Barta bounds for the 7gπ level of NBe¹⁰⁺ at R = 2

An electron in ℝ³ has H = −½Δ − 7/r_A − 4/r_B in atomic units, with A and B fixed 2 apart. With ξ = (r_A+r_B)/2 and η = (r_B−r_A)/2, 7gπ is ρe^(iφ)f(ξ)g(η), in cylindrical ρ and φ, where f has 2 nodes and g has 3 nodes. We enclose its energy E without any integral.

Bounds are rounded outwards (lower ones down, upper ones up). Gaps come from the printed bounds.

For E = −(1/2)p², 2r_Ar_B(H−E) acts on fg as the sum of
X = −(ξ²−1)∂² − 4ξ∂ + p²(ξ²−1) − 22ξ and Y = −(1−η²)∂² + 4η∂ + p²(1−η²) − 6η.
X's third eigenvalue α and Y's fourth β grow with p and cancel at 7gπ, so α + β ≥ 0 at some p proves E ≥ −(1/2)p². Barta's inequality, applied between the nodes, keeps them within the ranges of Xf/f and Yg/g for trial functions with the right numbers of nodes. These ratios have poles unless Xf and Yg vanish at the nodes.

From below, take p = 1.635, t = (ξ−1)/(ξ+1) in [0,1), and f = (ξ+1)^(4.728) e^(−1.635ξ)h(t). Then Xf/f has the term (3.27×6.728 − 22)ξ ≥ 0.00056, and the rest is −24.9166 − 27.0820t − [t(1−t)²h″ + (2 + 0.916t − 9.456t²)h′]/h. Put h = (t−0.384)(t−0.6124)exp(∫v dt) with v ≈ 1.2885 − 0.5090t, which makes Xf vanish at 0.384 and 0.6124. That makes the rest
−19.0193 − 3.2039t + 8.0525t² − 6.8110t³ + 1.8299t⁴ − 0.2591t⁵,
whose turning and end values are −19.0193 at t = 0, −19.4256 at 0.30, −19.2483 at 0.76 and −19.4109 at 1. Adding the ξ term's 0.00056, α ≥ −19.426.
Put g = (η+0.569)(η−0.151)(η−0.736)exp(∫v dη) with v = ℓ + (η+0.569)(η−0.151)(η−0.736)(−0.002), where ℓ ≈ 0.5990 + 0.2068η − 0.0277η² has the least degree that makes Yg vanish at −0.569, 0.151 and 0.736. Then Yg/g = 2.6732 − 6η − 2.6732η² − (1−η²)(0.5662 + 0.1945η + 0.0047η² − 0.0136η³ − 0.0001η⁴ + 0.0001η⁵ + (4×10⁻⁶)η⁶) + 4η(0.5988 + 0.2076η − 0.0271η² − 0.002η³) − (−17.5115 − 3.8398η − 1.2367η² + 0.1637η³ + 0.012η⁴), the last bracket coming from differentiating the factor (η+0.569)(η−0.151)(η−0.736). That is
19.6186 + 0.0406η − 0.0447η² − 0.0638η³ − 0.0152η⁴ − 0.0137η⁵ − 0.0001η⁶ + 0.0001η⁷ + (4×10⁻⁶)η⁸,
whose turning and end values are 19.5953 at η = −1, 19.5882 at −0.77, 19.6249 at 0.27 and 19.5217 at 1. So β ≥ 19.521, α + β ≥ 0.095, and E ≥ −(1/2)(1.635)² ≥ −1.337. Here and below, coefficients are shown rounded, but each step and value uses the exact ones.

From above, take p = 1.623, and f = (ξ+1)^(4.777) e^(−1.623ξ)h(t). Then Xf/f has the term (3.246×6.777 − 22)ξ ≤ −0.001858, and the rest is −25.0601 − 27.5967t − [t(1−t)²h″ + (2 + 1.062t − 9.554t²)h′]/h. Put h = (t−0.3911)(t−0.6167)exp(∫v dt) with v ≈ 1.4469 − 0.7767t, which makes Xf vanish at 0.3911 and 0.6167. That makes the rest
−19.5971 − 2.3258t + 9.0942t² − 10.7290t³ + 3.4541t⁴ − 0.6032t⁵,
whose turning and end values are −19.5971 at t = 0, −19.7802 at 0.18, −19.6245 at 0.54 and −20.7069 at 1. Adding the ξ term's −0.001858, α ≤ −19.598.
Put g = (η+0.569)(η−0.151)(η−0.736)exp(∫v dη) with v = ℓ + (η+0.569)(η−0.151)(η−0.736)(−0.002), where ℓ ≈ 0.5990 + 0.2068η − 0.0277η² has the least degree that makes Yg vanish at −0.569, 0.151 and 0.736. Then Yg/g = 2.6341 − 6η − 2.6341η² − (1−η²)(0.5662 + 0.1945η + 0.0047η² − 0.0136η³ − 0.0001η⁴ + 0.0001η⁵ + (4×10⁻⁶)η⁶) + 4η(0.5988 + 0.2076η − 0.0271η² − 0.002η³) − (−17.5115 − 3.8398η − 1.2367η² + 0.1637η³ + 0.012η⁴)
= 19.5795 + 0.0406η − 0.0056η² − 0.0638η³ − 0.0152η⁴ − 0.0137η⁵ − 0.0001η⁶ + 0.0001η⁷ + (4×10⁻⁶)η⁸,
whose turning and end values are 19.5953 at η = −1, 19.5652 at −0.51, 19.5902 at 0.40 and 19.5217 at 1. So β ≤ 19.596, α + β ≤ −0.002, and E ≤ −(1/2)(1.623)² ≤ −1.3170.

At p = 1.635, α's floor −19.426 becomes −20.95 with the node 0.384 at 0.374, −27.58 with the node 0.384 at 0.394, −39.60 with the node 0.6124 at 0.6024 and −22.33 with the node 0.6124 at 0.6224. At p = 1.635, β's floor 19.521 becomes 17.05 with the node −0.569 at −0.619, 14.18 with the node −0.569 at −0.519, 16.19 with the node 0.151 at 0.101, 15.92 with the node 0.151 at 0.201, 9.96 with the node 0.736 at 0.686, 14.40 with the node 0.736 at 0.786 and 19.524 without the coefficient −0.002. A floor can rise here because the certificate's numbers were rounded. Without (ξ+1)^(4.728), Xf/f would fall like −15.46ξ and give no bound.

Tuning p, the nodes and the polynomials in the two exponents, of the listed degrees in t and η, gives these bounds on E. It starts from a fit to the finite-difference results below. The slack is how far the floors lie under α and β at the true p.
degrees | lower | upper | gap/(−E) | slack under α, β | time
2, 3 | −1.3292 | −1.3191 | 0.76% | 0.1, 0.002 | 0.2 s
2, 4 | −1.3291 | −1.3192 | 0.75% | 0.1, 0.0006 | 0.1 s
3, 5 | −1.3248 | −1.3228 | 0.15% | 0.007, 2×10⁻⁵ | 0.2 s
3, 6 | −1.3248 | −1.3228 | 0.15% | 0.007, 6×10⁻⁶ | 0.2 s
4, 7 | −1.32456 | −1.32435 | 0.016% | 0.002, <10⁻⁶ | 0.2 s
5, 9 | −1.324464 | −1.324424 | 0.0030% | 0.0002, <10⁻⁶ | 0.2 s
6, 11 | −1.3244575 | −1.3244518 | 0.00043% | 7×10⁻⁵, <10⁻⁶ | 0.3 s

Finite differences, uncertified, give E ≈ −1.32445 and α = −β ≈ −19.58, with f vanishing at t ≈ 0.388 and 0.615 and g vanishing at η ≈ −0.569, 0.151 and 0.736.